Beyond T2 with three-electron density matrices: HGeCH with its H1–C–Ge–H2 dihedral at 90°, (6e, 6o)

The model geometry is planar Cs, with these bond lengths in Å: Ge–C 1.71; C–H1 1.09; Ge–H2 1.53. Angles: H1–C–Ge 148°, H2–Ge–C 127°. Dihedral: H1–C–Ge–H2 180°. From there the two halves turn rigidly about Ge–C, until the dihedral H1–C–Ge–H2 is 90°. H is the Coulomb Hamiltonian of 6 electrons in the 6 natural orbitals of a singlet CASSCF/cc-pVDZ solution, with 17 inner orbitals kept full. This finite model is defined by its integrals in double precision, and its lower bounds say nothing about the continuum.

Orbitals (main atomic weights):
1: σ(Ge–C); C 2p 34%, Ge 4p 28%, C 2s 24%
2: π(Ge–C); C 2p 54%, Ge 4p 39%
3: π(Ge–C); Ge 4p 46%, C 2p 39%
4: π*(Ge–C); C 2p 59%, Ge 4p 27%
5: π*(Ge–C); Ge 4p 58%, C 2p 38%
6: σ*(Ge–C); Ge 4p 34%, Ge 4s 23%, C 2s 21%

The determinant Φ with occupations |222000⟩ lies at −2114.1762 hartree. E is H's lowest singlet eigenvalue, in millihartree (mEh) from there, and −E will be called the correlation energy. How much of the gap that the two-electron conditions leave do the four three-electron conditions close, and which of them matter?

Energy bounds are rounded outwards (lower ones down, upper ones up). The gaps and percentages that follow come from the printed numbers, except the last sentence's shares, which are rounded to add up to 100%.

⟨H⟩ is linear in the one- and two-electron density matrices (the moments), so its minimum under conditions that every state obeys is a lower bound, here certified in interval arithmetic. The minimizing moments are called the optimum. With annihilators a, occupations n = a†a and their total N, ⟨B†B⟩ ≥ 0 for any linear combination B of monomials aa (D), a†a† (Q) or a†a (G). For aaa (T1) or a†aa (T2), the three-electron terms cancel in ⟨B†B + BB†⟩ ≥ 0. The moments are spin-invariant, and obey the sum rules ⟨X(N − 6)⟩ = ⟨XS_z⟩ = 0 for X = 1 or a†a.

Full CI (175 singlet functions) gives a state Ψ with the leading weights |222000⟩ 0.848, |220200⟩ 0.057, |211110⟩ 0.033, |202020⟩ 0.031, |112011⟩ 0.0067, |200220⟩ 0.0059. Ψ proves E ≤ −118.0348 and is numerically exact, so a lower bound's gap to that is its own slack. With two-electron moments alone:
conditions | E ≥ | gap | gap over −E | seconds
DQG | −127.30 | 9.2652 | 7.8% | 0.3
DQG+T1 | −121.94 | 3.9052 | 3.3% | 0.5
DQG+T1+T2 | −119.109 | 1.0742 | 0.91% | 2.9

T1 and T2 each ask only that a sum of two squares be positive. With three-electron moments as further unknowns, each square can be held positive alone: ⟨B†B⟩ ≥ 0 for B of type aaa (D3) and a†a†a† (Q3), which add up to T1, and a†aa (E3) and a†a†a (F3), which add up to T2. The sum rules, now also with X = a†a†aa, tie the 20 electron triples to the 15 pairs. The unknowns grow from 372 to 3,067, and the new conditions are matrices of these sizes.
operators | size
D3, Q3, spin 1/2 | 70
D3, Q3, spin 3/2 | 20
E3, F3, spin 1/2 | 216
E3, F3, spin 3/2 | 90

Each line below adds some of them to DQG+T1+T2. An eigenvalue is the least value of a condition's mean square over B with coefficients of norm 1, and the last column has those below −10⁻⁵ of the conditions left out, at the optimum found. That optimum is uncertified. Its three-electron moments do not enter ⟨H⟩ and need not be unique, so one violated inequality can sometimes be mended at no cost, even where the whole condition cannot.
added | E ≥ | gap over −E | share of the DQG+T1+T2 gap closed | seconds | eigenvalues
D3 and Q3 | −119.108 | 0.91% | 0.1% | 41 | E3 −0.0086, F3 −0.0094
E3 | −118.1699 | 0.11% | 87% | 49 | D3 −0.00004, Q3 −0.00033, F3 −0.00057
F3 | −118.1706 | 0.12% | 87% | 50 | D3 −0.00028, Q3 −0.00002, E3 −0.00050
E3 and F3 | −118.0966 | 0.052% | 94% | 51 | D3 −0.00001, Q3 −0.00001
all four | −118.0961 | 0.052% | 94% | 48 | –

With D3 and Q3, the optimum violates F3, for example on orbitals 1 [σ(Ge–C)], 2, 3 [π(Ge–C)], 4, 5 [π*(Ge–C)] and 6 [σ*(Ge–C)]. Take B₁ = a†₄↑a†₆↑a₁↓, B₂ = a†₃↑a†₅↑a₂↓, B₃ = a†₁↑a†₄↑a₆↓ and B₄ = a†₂↑a†₃↑a₅↓.
rounded mean of | Ψ | optimum
B₁†B₁ = n₁↓(1−n₄↑)(1−n₆↑) = n₁↓ − n₁↓n₄↑ − n₁↓n₆↑ + n₁↓n₄↑n₆↑ | 0.89740 | 0.89542
B₂†B₂ = n₂↓(1−n₃↑)(1−n₅↑) | 0.06050 | 0.06149
B₃†B₃ = (1−n₁↑)(1−n₄↑)n₆↓ | 0.00441 | 0.00480
B₄†B₄ = (1−n₂↑)(1−n₃↑)n₅↓ | 0.00666 | 0.00395
B₁†B₂ = a†₁↓a₆↑a₄↑a†₃↑a†₅↑a₂↓ = a†₁↓a†₃↑a†₅↑a₆↑a₄↑a₂↓ | 0.00012 | −0.00022
B₁†B₃ = (1−n₄↑)a†₁↑a†₁↓a₆↓a₆↑ | −0.05623 | −0.05830
B₁†B₄ = a†₁↓a₆↑a₄↑a†₂↑a†₃↑a₅↓ = −a†₁↓a†₂↑a†₃↑a₆↑a₅↓a₄↑ | −0.00104 | −0.00085
B₂†B₃ = a†₂↓a₅↑a₃↑a†₁↑a†₄↑a₆↓ = −a†₁↑a†₂↓a†₄↑a₆↓a₅↑a₃↑ | 0.00017 | 0.00006
B₂†B₄ = (1−n₃↑)a†₂↑a†₂↓a₅↓a₅↑ | −0.01965 | −0.01539
B₃†B₄ = a†₆↓a₄↑a₁↑a†₂↑a†₃↑a₅↓ = a†₂↑a†₃↑a†₆↓a₅↓a₄↑a₁↑ | 0.00023 | −0.00039
For B = B₁ + 8B₂ + 13B₃ + 31B₄, the last column gives ⟨B†B⟩ = 0.89542 + 64×0.06149 + 169×0.00480 + 961×0.00395 − 16×0.00022 − 26×0.05830 − 62×0.00085 + 208×0.00006 − 496×0.01539 − 806×0.00039 = −0.06939, against 0.86475 in Ψ. T2 lets this pass, because the optimum's ⟨BB†⟩ is about 750, which makes up for it. Imposing this 4×4 block alone gains next to nothing.

The optima can be compared with Ψ. In this selection, n with no arrow counts both spins, and S is an orbital's spin.
rounded mean of | Ψ | all four | DQG+T1+T2 | DQG
n₁ | 1.974 | 1.974 | 1.974 | 1.970
n₂ | 1.876 | 1.876 | 1.872 | 1.859
n₃ | 1.826 | 1.826 | 1.824 | 1.812
n₄ | 0.176 | 0.177 | 0.178 | 0.193
n₅ | 0.122 | 0.122 | 0.126 | 0.136
n₆ | 0.026 | 0.026 | 0.027 | 0.030
a†₄↑a†₄↓a₃↓a₃↑ | −0.237 | −0.237 | −0.237 | −0.251
a†₅↑a†₅↓a₂↓a₂↑ | −0.183 | −0.184 | −0.186 | −0.195
a†₆↑a†₆↓a₁↓a₁↑ | −0.063 | −0.064 | −0.064 | −0.080
S₄·S₅ | −0.023 | −0.023 | −0.025 | −0.029
S₂·S₃ | −0.023 | −0.023 | −0.025 | −0.028

So −118.0961 ≤ E ≤ −118.0348. The three-electron conditions divide the gap by about 1.0742/0.0613 = 18, for 17 times the run time. What is left is the sum of the certificate's squares in Ψ. In the one found, before rounding, E3 holds 53%, F3 holds 45% and the others 2%.